A particle in a convex quadrilateral

The vertices are A(0, 0), B(5, 0), C(6, 5) and D(0, 5). Bound the lowest eigenvalue λ of the continuum −∇² with hard walls.

Bounds are rounded outwards (lower ones down, upper ones up), and mean energies are rounded up. Gaps come from the printed bounds.

Each side has a linear function d that vanishes on it, and a point's distance from it is d/|∇d|.

side | function | length | value at (5/2, 5/2) | length/distance
AB | d₁ = y | 5 | 5/2 | 2
BC | d₂ = y + 25 − 5x | √26 | 15 | 26/15
CD | d₃ = 5 − y | 6 | 5/2 | 12/5
DA | d₄ = x | 5 | 5/2 | 2

The area is S = 27.5, the perimeter P = 21.099, and the last column adds up to Q = 8.1333. As d₁ + d₃ = 5, the inradius is R ≤ 5/(1 + 1) ≤ 2.500. With j = 2.4048255… the first zero of J₀, the classical inequalities for convex regions give:

name | inequality | bound
Hersch | λ ≥ (π/2R)² | 0.3947
Makai | λ ≥ (πP/4S)² | 0.3631
Faber–Krahn | λ ≥ πj²/S | 0.6606
Pólya–Szegő | λ ≤ j²Q/2S | 0.8553
Pólya | λ ≤ (πP/2S)² | 1.453

Next, |∇ψ|² = (∂yψ)² + (∂xψ)². The longest chords in these directions are 5×(0, 1) (between D and A) and 6×(1, 0) (between D and C). On a chord t×v, the squared derivative along v costs at least π²/t², so λ ≥ π²(1/25 + 1/36) ≥ 0.6689.

Barta's bound is the infimum of −∇²φ/φ for a positive φ. With φ = d₁^0.8 d₂^0.8 d₃ d₄ that ratio is

0.16/d₁² + 4.16/d₂² − 1.28/(d₁d₂) + 1.6/(d₁d₃) + 1.6/(d₂d₃) + 8/(d₂d₄).

Exact Bernstein coefficients on 14 triangles show it to be at least 0.52. At (2.5, 2.6), where d = (2.6, 15.1, 2.4, 2.5), it is 0.5218. This bound is below Faber–Krahn's.

Crouzeix–Raviart elements prove λ₂ ≥ 1.68, so Temple's bound is mean − variance/(1.68 − mean). The trial states are d₁d₂d₃d₄ times a polynomial. The mean energy and variance below belong to the polynomial that is best for Temple, and Rayleigh's upper bound has its own.

degree | terms | mean | variance | Temple | Rayleigh | gap/Rayleigh | time
0 | 1 | 0.7429 | 0.08285 | 0.6544 | 0.7429 | 12% | 4 ms
1 | 3 | 0.7365 | 0.0535 | 0.6797 | 0.7350 | 7.5% | 6 ms
2 | 6 | 0.72503 | 0.00185 | 0.7230 | 0.7249 | 0.26% | 8 ms
4 | 15 | 0.725251 | 0.0011 | 0.72409 | 0.72470 | 0.084% | 10 ms
6 | 28 | 0.725052 | 0.000625 | 0.72439 | 0.72469 | 0.041% | 20 ms
8 | 45 | 0.724795 | 0.000264 | 0.72451 | 0.72468 | 0.023% | 30 ms

Lehmann–Goerisch with 291 quintic finite-element functions gives 0.7246779 ≤ λ ≤ 0.7246780. At B, with 101.3°, ψ grows as r^1.78, but these polynomials as r².